An image state outside a dielectric in a pressing field

The image charge is 0.5, and its plane lies β = 3 behind the wall, so v = 0.125/(z + 3). In atomic units H = −½ d²/dz² + V on the continuum z > 0, with a hard wall at 0 and V = −v + 0.0001z. Enclose E, the third level.

Bounds are rounded outwards (lower ones down, upper ones up), and coefficients so as to lower each tangent and raise the parabola; even an exact value may get a small safety margin. Gaps and percentages come from the printed numbers.

Near 0, v ≈ 1/24 − (1/72)z, and far out v ≈ 0.125/z − 0.375/z². Since V ≥ −0.125/z, the Coulomb level with two nodes, n = 3, gives E ≥ −0.125²/(2·3²) = −1/1152. V is convex in 1/z, so it lies above its tangent at z = 37, 0.007165 − 0.2439/z. Hence E ≥ 0.007165 − 0.2439²/(2·3²) ≥ 0.00386. V is concave in z², so it lies below the parabola 0.000072 + 0.000001096z² that touches at z = 60. Its frequency is ω = √0.000002192, so E ≤ 0.000072 + 5.5ω ≤ 0.008215.

Some values, each from the unrounded v:
z | z·v | V | tangent | parabola
2 | 0.0500 | −0.0248 | −0.115 | 7.64e-5
5 | 0.0781 | −0.0151 | −0.0416 | 9.94e-5
10 | 0.0962 | −0.00862 | −0.0172 | 1.82e-4
30 | 0.114 | −7.88e-4 | −9.65e-4 | 0.00106
40 | 0.116 | 0.00109 | 0.00107 | 0.00183
50 | 0.118 | 0.00264 | 0.00229 | 0.00281
80 | 0.120 | 0.00649 | 0.00412 | 0.00709
100 | 0.121 | 0.00879 | 0.00473 | 0.0110
300 | 0.124 | 0.0296 | 0.00635 | 0.0987

Temple's E ≥ ⟨H⟩ − variance/(ρ − ⟨H⟩) needs a floor ρ under all but three levels. The tangent at z = 47, with n = 4, gives 0.00924 − 0.3314²/(2·4²) ≥ 0.0058, which is below E. Counting nodes in a staircase below V gives ρ = 0.00894.

Lehmann's and Ritz's bounds from z (1 + αz)exp(−αz), with a geometric sequence of α chosen afresh in each row. The moments (uncertified) are Ritz's, and the variance is that of the mixture with the highest Temple bound. Gaps are relative to the last ⟨v⟩.
functions | first α | ratio | ⟨z⟩ | ⟨v⟩ | variance | lower | upper | gap/⟨v⟩ | seconds, given the α
3 | 0.064 | 1.3 | 65.6 | 0.00288 | 2.4e-6 | 0.0057 | 0.0069 | 0.38 | 0.02
4 | 0.08 | 1.2 | 60.3 | 0.00298 | 8.3e-7 | 0.00622 | 0.00658 | 0.11 | 0.02
5 | 0.09 | 1.2 | 57.2 | 0.00307 | 2.4e-7 | 0.006373 | 0.006473 | 0.032 | 0.02
7 | 0.1 | 1.2 | 55.6 | 0.00312 | 6.1e-8 | 0.006411 | 0.006436 | 0.0080 | 0.2
10 | 0.05 | 1.2 | 54.9 | 0.00314 | 4.0e-9 | 0.00642341 | 0.00642416 | 2.4e-4 | 0.04
14 | 0.04 | 1.2 | 54.9 | 0.00314 | 1.3e-9 | 0.00642376 | 0.00642404 | 8.9e-5 | 0.05
19 | 0.03 | 1.2 | 54.9 | 0.00314 | 2.9e-11 | 0.0064239943 | 0.0064240041 | 3.1e-6 | 0.06

So 0.0064239943 ≤ E ≤ 0.0064240041. Half of the variance comes from z < 57 with three functions, and from z < 140 with 19. Relative to ⟨v⟩, the earlier lower bounds fall short of the best upper one by 232% (Coulomb) and 82% (tangent).

Varying β:
β | tangent | parabola | lower | upper
1.05 | 0.003693 | 0.008153 | 0.0060133 | 0.0060135
2.1 | 0.003786 | 0.008188 | 0.0062623 | 0.0062626
3 | 0.00386 | 0.008215 | 0.0064239 | 0.0064241
4.2 | 0.003948 | 0.008254 | 0.0065967 | 0.0065971
8.4 | 0.004216 | 0.00836 | 0.0070104 | 0.0070109